Single positivity conditions for spinless fermions on a graph of six sites and seven bonds

The c are fermion operators, and n = c†c. There are N particles. Enclose the lowest eigenvalue E₀ of
  (a) H = 8n₁n₂ + 8n₂n₃ + 8n₃n₄ + 8n₃n₅ + 2n₄n₅ + 8n₄n₆ + 8n₅n₆ − (c†₁c₂ + c†₂c₃ − c†₃c₄ − c†₃c₅ + c†₄c₅ + c†₄c₆ + c†₅c₆ + h.c.); N = 2
  (b) H = 4n₁n₂ + 2n₂n₃ + 4n₃n₄ + 4n₃n₅ + 4n₄n₅ + 4n₄n₆ + 4n₅n₆ − (c†₁c₂ + c†₂c₃ + c†₃c₄ + c†₃c₅ + c†₄c₅ + c†₄c₆ + c†₅c₆ + h.c.); N = 3

Bounds are rounded outwards (lower ones down, upper ones up). Percentages come from the rounded numbers as printed.

(a) H is unchanged by complex conjugation and the site permutation (4 5). Average the ground state over the group that these generate, and write ≃ between operators that then have equal means. Then H ≃ −2c†₁c₂ − 2c†₂c₃ + 4c†₃c₄ − 2c†₄c₅ − 4c†₄c₆ + 8n₁n₂ + 8n₂n₃ + 16n₃n₄ + 2n₄n₅ + 16n₄n₆. The aim is to write this as a constant plus positive multiples of operators P with ⟨P⟩ ≥ 0. Below, |A|² is A†A. The standard conditions D, Q and G are A†A for A made of cc, c†c† and c†c, while T1 and T2 are A†A + AA† for ccc and c†cc.

With inequalities on single sites and bonds, the operators are
  P₁ = 2 − Σn ≃ 2 − n₁ − n₂ − n₃ − 2n₄ − n₆ (mean 0)
  P₂ = n₁n₂ (D)
  P₃ = |2n₁(1 − n₂) − c†₁c₂|² = 4n₁ + n₂ − 5n₁n₂ − (2c†₁c₂ + h.c.) ≃ 4n₁ + n₂ − 4c†₁c₂ − 5n₁n₂
  P₄ = |3n₁(1 − n₂) − c†₁c₂|² = 9n₁ + n₂ − 10n₁n₂ − (3c†₁c₂ + h.c.) ≃ 9n₁ + n₂ − 6c†₁c₂ − 10n₁n₂
  P₅ = n₂n₃ (D)
  P₆ = |2n₂(1 − n₃) − c†₂c₃|² = 4n₂ + n₃ − 5n₂n₃ − (2c†₂c₃ + h.c.) ≃ 4n₂ + n₃ − 4c†₂c₃ − 5n₂n₃
  P₇ = n₃n₄ (D)
  P₈ = (1 − n₃)(1 − n₄) = 1 − n₃ − n₄ + n₃n₄ (Q)
  P₉ = |n₃(1 − n₄) + c†₃c₄|² = n₃ + n₄ − 2n₃n₄ + (c†₃c₄ + h.c.) ≃ n₃ + n₄ + 2c†₃c₄ − 2n₃n₄
  P₁₀ = n₄n₅ (D)
  P₁₁ = (1 − n₄)(1 − n₅) = 1 − n₄ − n₅ + n₄n₅ ≃ 1 − 2n₄ + n₄n₅ (Q)
  P₁₂ = |n₄(1 − n₅) − c†₄c₅|² = n₄ + n₅ − 2n₄n₅ − (c†₄c₅ + h.c.) ≃ 2n₄ − 2c†₄c₅ − 2n₄n₅
  P₁₃ = n₄n₆ (D)
  P₁₄ = |n₄(1 − n₆) − c†₄c₆|² = n₄ + n₆ − 2n₄n₆ − (c†₄c₆ + h.c.) ≃ n₄ + n₆ − 2c†₄c₆ − 2n₄n₆
  P₁₅ = |n₄(1 − n₆) − 2c†₄c₆|² = n₄ + 4n₆ − 5n₄n₆ − (2c†₄c₆ + h.c.) ≃ n₄ + 4n₆ − 4c†₄c₆ − 5n₄n₆
Then 14H ≃ 34P₁ + 152P₂ + 4P₃ + 2P₄ + 147P₅ + 7P₆ + 279P₇ + P₈ + 28P₉ + 50P₁₀ + 6P₁₁ + 14P₁₂ + 283P₁₃ + 22P₁₄ + 3P₁₅ − 75, so E₀ ≥ −75/14 ≥ −5.3572.

Allowing triangles too, the new operators are
  P₁₆ = |n₁(1 − n₂) − c†₁c₂|² = n₁ + n₂ − 2n₁n₂ − (c†₁c₂ + h.c.) ≃ n₁ + n₂ − 2c†₁c₂ − 2n₁n₂
  P₁₇ = |n₂(1 − n₃) − c†₂c₃|² = n₂ + n₃ − 2n₂n₃ − (c†₂c₃ + h.c.) ≃ n₂ + n₃ − 2c†₂c₃ − 2n₂n₃
  P₁₈ = |c†₃ − c†₄ − c†₅|² = 3 − n₃ − n₄ − n₅ + (c†₃c₄ + c†₃c₅ − c†₄c₅ + h.c.) ≃ 3 − n₃ − 2n₄ + 4c†₃c₄ − 2c†₄c₅
  P₁₉ = |c†₄ + c†₅ + c†₆|² = 3 − n₄ − n₅ − n₆ − (c†₄c₅ + c†₄c₆ + c†₅c₆ + h.c.) ≃ 3 − 2n₄ − n₆ − 2c†₄c₅ − 4c†₄c₆
  P₂₀ = |c₄ + 2c₅ − 2c₆|² = n₄ + 4n₅ + 4n₆ + (2c†₄c₅ − 2c†₄c₆ − 4c†₅c₆ + h.c.) ≃ 5n₄ + 4n₆ + 4c†₄c₅ − 12c†₄c₆
Then 63H ≃ 105P₁ + 651P₂ + 21P₃ + 630P₅ + 1148P₇ + 70P₉ + 214P₁₀ + 44P₁₂ + 1176P₁₃ + 84P₁₄ + 21P₁₆ + 63P₁₇ + 28P₁₈ + 3P₁₉ + 6P₂₀ − 303, so E₀ ≥ −101/21 ≥ −4.8096.

For an upper bound, take the state (unnormalized; a ket lists its sites' occupations, and its own creation operators stand in the order of those sites):
  4|101000⟩ − 6|100100⟩ − 6|100010⟩ − 5|100001⟩ + |011000⟩ − 6|010100⟩ − 6|010010⟩ − 6|010001⟩ − |001100⟩ − |001010⟩ − 2|001001⟩ on sites 1, 2, 3, 4, 5 and 6, with ⟨c†₁c₂⟩ = 53/114, ⟨c†₂c₃⟩ = 2/19, ⟨c†₃c₄⟩ = ⟨c†₃c₅⟩ = −5/38, ⟨c†₄c₅⟩ = 73/228, ⟨c†₄c₆⟩ = ⟨c†₅c₆⟩ = 17/57, ⟨n₁n₂⟩ = ⟨n₄n₅⟩ = ⟨n₄n₆⟩ = ⟨n₅n₆⟩ = 0, ⟨n₂n₃⟩ = ⟨n₃n₄⟩ = ⟨n₃n₅⟩ = 1/228
This gives −2·(53/114) − 2·(2/19) + 4·(−5/38) − 2·(73/228) − 4·(17/57) = −7/2 from the hopping and 24·(1/228) = 2/19 from the interaction. So ⟨H⟩ = −129/38 ≤ −3.3947.

Hence −4.8096 ≤ E₀ ≤ −3.3947, a gap of 40% of the energy that the trial state gains by hopping (3.5). Numerically (uncertified) E₀ ≈ −3.4242, so the lower bound has 98% of the slack.

(b) Average as before. Then H ≃ −2c†₁c₂ − 2c†₂c₃ − 4c†₃c₄ − 2c†₄c₅ − 4c†₄c₆ + 4n₁n₂ + 2n₂n₃ + 8n₃n₄ + 4n₄n₅ + 8n₄n₆.

With inequalities on single sites and bonds, the operators are
  P₁ = n₁n₂ (D)
  P₂ = (1 − n₁)(1 − n₂) = 1 − n₁ − n₂ + n₁n₂ (Q)
  P₃ = |n₁(1 − n₂) − c†₁c₂|² = n₁ + n₂ − 2n₁n₂ − (c†₁c₂ + h.c.) ≃ n₁ + n₂ − 2c†₁c₂ − 2n₁n₂
  P₄ = n₂n₃ (D)
  P₅ = (1 − n₂)(1 − n₃) = 1 − n₂ − n₃ + n₂n₃ (Q)
  P₆ = |n₂(1 − n₃) − c†₂c₃|² = n₂ + n₃ − 2n₂n₃ − (c†₂c₃ + h.c.) ≃ n₂ + n₃ − 2c†₂c₃ − 2n₂n₃
  P₇ = n₃n₄ (D)
  P₈ = (1 − n₃)(1 − n₄) = 1 − n₃ − n₄ + n₃n₄ (Q)
  P₉ = |n₃(1 − n₄) − c†₃c₄|² = n₃ + n₄ − 2n₃n₄ − (c†₃c₄ + h.c.) ≃ n₃ + n₄ − 2c†₃c₄ − 2n₃n₄
  P₁₀ = n₄n₅ (D)
  P₁₁ = (1 − n₄)(1 − n₅) = 1 − n₄ − n₅ + n₄n₅ ≃ 1 − 2n₄ + n₄n₅ (Q)
  P₁₂ = |n₄(1 − n₅) − c†₄c₅|² = n₄ + n₅ − 2n₄n₅ − (c†₄c₅ + h.c.) ≃ 2n₄ − 2c†₄c₅ − 2n₄n₅
  P₁₃ = n₄n₆ (D)
  P₁₄ = (1 − n₄)(1 − n₆) = 1 − n₄ − n₆ + n₄n₆ (Q)
  P₁₅ = |n₄(1 − n₆) − c†₄c₆|² = n₄ + n₆ − 2n₄n₆ − (c†₄c₆ + h.c.) ≃ n₄ + n₆ − 2c†₄c₆ − 2n₄n₆
Then H ≃ 5P₁ + P₂ + P₃ + 3P₄ + P₅ + P₆ + 10P₇ + 2P₈ + 2P₉ + 5P₁₀ + P₁₁ + P₁₂ + 10P₁₃ + 2P₁₄ + 2P₁₅ − 7, so E₀ ≥ −7.

Allowing triangles too, the new operators are
  P₁₆ = Σn − 3 ≃ −3 + n₁ + n₂ + n₃ + 2n₄ + n₆ (mean 0)
  P₁₇ = |n₁(1 − n₂) − 2c†₁c₂|² = n₁ + 4n₂ − 5n₁n₂ − (2c†₁c₂ + h.c.) ≃ n₁ + 4n₂ − 4c†₁c₂ − 5n₁n₂
  P₁₈ = |2n₂(1 − n₃) − c†₂c₃|² = 4n₂ + n₃ − 5n₂n₃ − (2c†₂c₃ + h.c.) ≃ 4n₂ + n₃ − 4c†₂c₃ − 5n₂n₃
  P₁₉ = |c₃ − c₄ − c₅|² = n₃ + n₄ + n₅ − (c†₃c₄ + c†₃c₅ − c†₄c₅ + h.c.) ≃ n₃ + 2n₄ − 4c†₃c₄ + 2c†₄c₅
  P₂₀ = n₃n₄n₅ + (1 − n₃)(1 − n₄)(1 − n₅) = 1 − n₃ − n₄ − n₅ + n₃n₄ + n₃n₅ + n₄n₅ ≃ 1 − n₃ − 2n₄ + 2n₃n₄ + n₄n₅ (T1)
  P₂₁ = |c₄ + c₅ − c₆|² = n₄ + n₅ + n₆ + (c†₄c₅ − c†₄c₆ − c†₅c₆ + h.c.) ≃ 2n₄ + n₆ + 2c†₄c₅ − 4c†₄c₆
  P₂₂ = |c†₄ + c†₅ + 2c†₆|² = 6 − n₄ − n₅ − 4n₆ − (c†₄c₅ + 2c†₄c₆ + 2c†₅c₆ + h.c.) ≃ 6 − 2n₄ − 4n₆ − 2c†₄c₅ − 8c†₄c₆
  P₂₃ = n₄n₅n₆ + (1 − n₄)(1 − n₅)(1 − n₆) = 1 − n₄ − n₅ − n₆ + n₄n₅ + n₄n₆ + n₅n₆ ≃ 1 − 2n₄ − n₆ + n₄n₅ + 2n₄n₆ (T1)
Then 6H ≃ 2P₁ + 35P₂ + 4P₃ + 12P₄ + 15P₅ + 12P₁₂ + 30P₁₆ + P₁₇ + 3P₁₈ + 6P₁₉ + 24P₂₀ + 2P₂₁ + 2P₂₂ + 24P₂₃ − 20, so E₀ ≥ −10/3 ≥ −3.3334.

Allowing sums of pairs on triangles too, the new operators are
  P₂₄ = |2c†₃ + c†₄ + c†₅|² = 6 − 4n₃ − n₄ − n₅ − (2c†₃c₄ + 2c†₃c₅ + c†₄c₅ + h.c.) ≃ 6 − 4n₃ − 2n₄ − 8c†₃c₄ − 2c†₄c₅
  P₂₅ = |c₄c₃ + 2c₅c₃ − c₅c₄|² = n₃n₄ + 4n₃n₅ + n₄n₅ + (2n₃c†₄c₅ + n₄c†₃c₅ − 2n₅c†₃c₄ + h.c.) ≃ 5n₃n₄ + n₄n₅ + 4n₃c†₄c₅ − 2n₄c†₃c₅ (D)
  P₂₆ = |c₄c₃ − 2c₅c₃ + c₅c₄|² = n₃n₄ + 4n₃n₅ + n₄n₅ − (2n₃c†₄c₅ + n₄c†₃c₅ + 2n₅c†₃c₄ + h.c.) ≃ 5n₃n₄ + n₄n₅ − 4n₃c†₄c₅ − 6n₄c†₃c₅ (D)
  P₂₇ = |c†₃c†₄ − 2c†₃c†₅ − c†₄c†₅|² = 6 − 5n₃ − 2n₄ − 5n₅ + n₃n₄ + 4n₃n₅ + n₄n₅ − (2c†₃c₄ + c†₃c₅ − 2c†₄c₅ + 2n₃c†₄c₅ − n₄c†₃c₅ − 2n₅c†₃c₄ + h.c.) ≃ 6 − 5n₃ − 7n₄ − 6c†₃c₄ + 4c†₄c₅ + 5n₃n₄ + n₄n₅ − 4n₃c†₄c₅ + 6n₄c†₃c₅ (Q)
Then 30H ≃ 195P₂ + 38P₄ + 89P₅ + 16P₆ + 33P₁₂ + 180P₁₆ + 15P₁₇ + 7P₁₈ + 30P₂₀ + 15P₂₂ + 120P₂₃ + 6P₂₄ + 18P₂₅ + 6P₂₆ + 12P₂₇ − 92, so E₀ ≥ −46/15 ≥ −3.0667.

For an upper bound, fill the orthogonal orbitals (−1, −1, −2, 0, 0, 2), (3, 1, −1, 0, 0, 1) and (0, 0, 2, 1, 1, 2). Then γᵢⱼ = ⟨c†ᵢcⱼ⟩ is the sum of vᵢvⱼ/|v|² over the orbitals v, so γ₁₁ = 17/20, γ₂₂ = 11/60, γ₃₃ = γ₆₆ = 53/60, γ₄₄ = γ₅₅ = γ₄₅ = 1/10, γ₁₂ = 7/20, γ₂₃ = 7/60, γ₃₄ = γ₃₅ = γ₄₆ = γ₅₆ = 1/5. By Wick's theorem, ⟨nᵢnⱼ⟩ = γᵢᵢγⱼⱼ − γᵢⱼ², so ⟨n₁n₂⟩ = 1/30, ⟨n₂n₃⟩ = 89/600, ⟨n₃n₄⟩ = ⟨n₃n₅⟩ = ⟨n₄n₆⟩ = ⟨n₅n₆⟩ = 29/600, ⟨n₄n₅⟩ = 0. This gives −2·(7/20) − 2·(7/60) − 8·(1/5) − 2·(1/10) = −41/15 from the hopping and 4·(1/30) + 2·(89/600) + 16·(29/600) = 361/300 from the interaction. So ⟨H⟩ = −1.53.

Hence −3.0667 ≤ E₀ ≤ −1.53, a gap of 56% of the energy that the trial state gains by hopping (2.733). Numerically E₀ ≈ −1.6407, so the lower bound has 93% of the slack.